Seven pairs in 14 uncorrelated levels, with constant pairing

A grain has 14 twofold levels at ε₁, …, ε₁₄ = 0, 1.1, 3, 5.4, 6.1, 6.4, 7.6, 7.9, 8.5, 8.5, 11.4, 12.2, 12.4, 13. With b_i† creating a pair in level i and n_i = b_i†b_i = 0 or 1, H = Σ 2ε_i n_i − Σ G_ij b_i†b_j, where G_ij = 0.8 for all i and j. Bound the lowest energy E of 14 electrons that are all paired (3,432 states).

Bounds are rounded outwards (lower ones down, upper ones up). Gaps come from the printed numbers.

The best single filling of seven levels gives E ≤ 59.2 − 5.6 = 53.6. Second-order perturbation theory lowers that by 0.8²/0.6 + 0.8²/1.8 + 0.8²/1.8 + 0.8²/3 + … (49 terms) ≈ 4.763, to 48.837, which the bounds below show to be over E. ⟨H⟩ is linear in the positive matrix P_ij = ⟨b_i†b_j⟩ of trace 7, and a single pair's energies are ≥ −2.72, 1.28, 4.82, 8.84, …, so E ≥ 7·(−2.72) = −19.04. Yang's cap of 7·8/14 = 4 on P's eigenvalues gives E ≥ 4·(−2.72) + 3·1.28 ≥ −7.04.

Projected BCS gives E ≤ 40.729 and diagonalization gives E ≤ 40.677, a gain of 12.923 on the single filling, and gaps are shares of that. Minimizing ⟨H⟩ under more and more conditions that every state obeys (⪰ 0 marks a Gram matrix) gives lower bounds:
(1) P ⪰ 0, ⟨n_i⟩ ≤ 1 and Σ⟨n_i⟩ = 7 (105 moments, 40 ms): E ≥ −1.104, gap 323%. This optimum has |P(1,2)| = 1.00, above √((1 − ⟨n₁⟩)(1 − ⟨n₂⟩)) = √((1 − 1.00)(1 − 1.00)), which (2) forbids.
(2) Holes, ⟨b_i b_j†⟩ ⪰ 0 (105 moments, 40 ms): E ≥ 24.288, gap 127%.
(3) Positive density matrices for all 91 sets of two levels (196 moments, 0.3 s): E ≥ 24.288, no gain to these digits.
(4) ⟨n_i n_j⟩ ⪰ 0 and Σ_j ⟨n_i n_j⟩ = 7⟨n_i⟩ (196 moments, 0.3 s): E ≥ 40.383, gap 2.3%.
(5) The 28 matrices ⟨m b_i†b_j + (1 − m) b_j b_i†⟩ ⪰ 0, with m = n_k or 1 − n_k and i, j ≠ k (196 moments, 0.4 s): E ≥ 40.383, no gain to these digits.
(6) Both halves of (5) separately, with Σ_(k≠i,j) ⟨n_k b_i†b_j⟩ = 6 P_ij for i ≠ j (1,288 moments, 2 s): E ≥ 40.392, gap 2.2%.
At (5), dropping (2) gives 40.250, (3) gives 26.339 and (4) gives 34.944.

Some of the moments at some of these optima (uncertified), beside the trial states':
optimum | (1) | (2) | (4) | projected BCS | diagonalization
⟨n₁⟩ | 1.00 | 0.74 | 0.93 | 0.93 | 0.93
⟨n₄⟩ | 0.95 | 0.50 | 0.74 | 0.73 | 0.74
⟨n₅⟩ | 0.68 | 0.50 | 0.68 | 0.67 | 0.67
⟨n₆⟩ | 0.59 | 0.50 | 0.65 | 0.64 | 0.64
⟨n₇⟩ | 0.38 | 0.50 | 0.49 | 0.49 | 0.49
⟨n₈⟩ | 0.34 | 0.50 | 0.45 | 0.46 | 0.46
⟨n₉⟩ | 0.29 | 0.50 | 0.37 | 0.38 | 0.38
⟨n₁₀⟩ | 0.29 | 0.50 | 0.37 | 0.38 | 0.38
⟨n₁₁⟩ | 0.14 | 0.50 | 0.16 | 0.16 | 0.16
⟨n₁₄⟩ | 0.11 | 0.32 | 0.11 | 0.11 | 0.11
P(7,1) | 0.62 | 0.36 | 0.13 | 0.14 | 0.14
P(7,6) | 0.47 | 0.50 | 0.28 | 0.27 | 0.27
P(7,8) | 0.36 | 0.50 | 0.28 | 0.28 | 0.28
P(7,9) | 0.33 | 0.50 | 0.29 | 0.27 | 0.27
P(7,14) | 0.20 | 0.40 | 0.16 | 0.17 | 0.17
P's top eigenvalue | 7.00 | 6.29 | 2.91 | 2.91 | 2.91

So E is 40.392 to 40.677, with the lower bound from step (6), whose own certificate isn't printed. Other sectors are bounded by separate runs of step (6) and of the trial states. With levels 7 and 8 blocked by single electrons (energy 7.6 + 7.9) and six pairs in the rest, the total is 48.933 to 49.191. Breaking that pair changes the energy by 8.256 to 8.799, against 0.3 without interaction. With levels 6 and 8 blocked by single electrons (energy 6.4 + 7.9) and six pairs in the rest, the total is 49.235 to 49.482. Breaking that pair changes the energy by 8.558 to 9.090, against 1.5 without interaction.